Certified correlations of the spin-(½, 1) XXZ bond-alternating chain with a field along z

Each cell n ∈ ℤ has spins aₙ and bₙ of lengths ½ and 1 (ħ = 1), and

H = Σₙ [aˣₙbˣₙ + aʸₙbʸₙ + 3 aᶻₙbᶻₙ + 0.25 (bˣₙaˣₙ₊₁ + bʸₙaʸₙ₊₁) + 0.75 bᶻₙaᶻₙ₊₁ − 0.75 (aᶻₙ + bᶻₙ)].

Bound the mean of O = aˣₙbˣₙ + aʸₙbʸₙ, averaged over n, in every ground state, and then other correlations.

Bounds, including those on probabilities, are rounded outwards (lower ones down, upper ones up). Widths and probabilities come from the printed bounds.

The spectrum of O runs from about −0.707 to about 0.707. A matrix-product state of bond dimension χ = 16 has energy at most U = −2.437918 per cell. A ground state of H is a trial state for H + tΣₙO, so if that operator's energy is at least L(t), then t⟨O⟩ ≥ L(t) − U.

For t = 0.25, that operator is the sum of the translates of

K = 0.4 (aˣ₁bˣ₁ + aʸ₁bʸ₁) + 0.85 (aˣ₂bˣ₂ + aʸ₂bʸ₂) + 1.5 aᶻ₁bᶻ₁ + 1.5 aᶻ₂bᶻ₂ + 0.25 (bˣ₁aˣ₂ + bʸ₁aʸ₂) + 0.75 bᶻ₁aᶻ₂ − 1.3 aᶻ₁ + 0.55 aᶻ₂ − bᶻ₁ + 0.25 bᶻ₂.

The lowest sectors of K begin at −2.364 for total Sᶻ = 0, −2.5353 for 1 and −2.242 for 2. So ⟨O⟩ ≥ (−2.536 + 2.437918)/0.25 ≥ −0.393.

For t = −0.25, take

K = 0.2 (aˣ₁bˣ₁ + aʸ₁bʸ₁) + 0.55 (aˣ₂bˣ₂ + aʸ₂bʸ₂) + 1.75 aᶻ₁bᶻ₁ + 1.25 aᶻ₂bᶻ₂ + 0.25 (bˣ₁aˣ₂ + bʸ₁aʸ₂) + 0.75 bᶻ₁aᶻ₂ − 1.7 aᶻ₁ + 0.95 aᶻ₂ − 1.15 bᶻ₁ + 0.4 bᶻ₂.

The lowest sectors of K begin at −2.249 for total Sᶻ = 0, −2.362 for 1 and −2.286 for 2. So ⟨O⟩ ≤ (−2.362 + 2.437918)/(−0.25) ≤ −0.303.

Averaged over translations, any state's density matrix on the consecutive sites a₁, b₁, a₂, b₂, a₃, b₃, a₄ (written a₁…a₄) has equal marginals on its first and last five spins. Minimizing the energy over all such matrices, at round values of t picked with hindsight from the optimization below, gives:

t | L(t) | ⟨O⟩
−0.01 | −2.434475 | ≤ −0.3443
−0.005 | −2.436194 | ≤ −0.3448
−0.002 | −2.4372283 | ≤ −0.3448
0.002 | −2.4386120 | ≥ −0.3470
0.005 | −2.439653 | ≥ −0.3470
0.01 | −2.441393 | ≥ −0.3475

With t optimized for each side (in places only coarsely), and shown rounded, the interval closes as follows. Each row rests on separate certificates, which are not printed. Widths are fractions of the operator's spectral range.

best cluster tried of each length, by L(0) | L(0) | best t found (lower, upper) | ⟨O⟩ | width | time
b₁a₂b₂ | −2.4437 | 0.21, −0.19 | −0.401 to −0.285 | 8.2% | 0.1 s
a₁…b₂ | −2.4394 | 0.10, −0.0997 | −0.378 to −0.319 | 4.2% | 0.2 s
b₁…b₃ | −2.437947 | 0.014, −0.014 | −0.3501 to −0.3419 | 0.58% | 0.7 s
a₁…b₃ | −2.437947 | 0.014, −0.014 | −0.3501 to −0.3419 | 0.58% | 2 s
a₁…a₄ | −2.437920 | 0.0037, −0.0037 | −0.3469 to −0.3449 | 0.14% | 8 s

Without any U, a₁…a₄ allows −0.708 to 0.708; with U = −2.24999 (χ = 1), −0.619 to 0.007; with U = −2.4375 (χ = 2), −0.362 to −0.330.

The same method bounds other means. The last two columns, from the density matrix that gives L(0) and from the trial state, are uncertified.

operator | spectral range | proved on a₁…a₄ | width | at L(0) | trial state
aˣₙbˣₙ + aʸₙbʸₙ | 1.414 | −0.3469 to −0.3449 | 0.14% | −0.3459 | −0.3459
aᶻₙbᶻₙ | 1 | −0.46623 to −0.46581 | 0.042% | −0.46602 | −0.46602
bˣₙaˣₙ₊₁ + bʸₙaʸₙ₊₁ | 1.414 | −0.0514 to −0.0498 | 0.11% | −0.0506 | −0.0506
bᶻₙaᶻₙ₊₁ | 1 | −0.40889 to −0.40788 | 0.10% | −0.40839 | −0.40839
aᶻₙ | 1 | −0.43472 to −0.43393 | 0.079% | −0.43433 | −0.43433
bᶻₙ | 2 | 0.93393 to 0.93472 | 0.040% | 0.93433 | 0.93433
(bᶻₙ)² | 1 | 0.93448 to 0.93525 | 0.077% | 0.93487 | 0.93487
aᶻₙaᶻₙ₊₁ | 0.5 | 0.18958 to 0.19022 | 0.13% | 0.18990 | 0.18990
aˣₙaˣₙ₊₁ + aʸₙaʸₙ₊₁ | 1 | 0.00854 to 0.00893 | 0.039% | 0.00873 | 0.00872

These averages over n have consequences. The spin bₙ has z component 0 with mean probability 6.4 to 6.6%.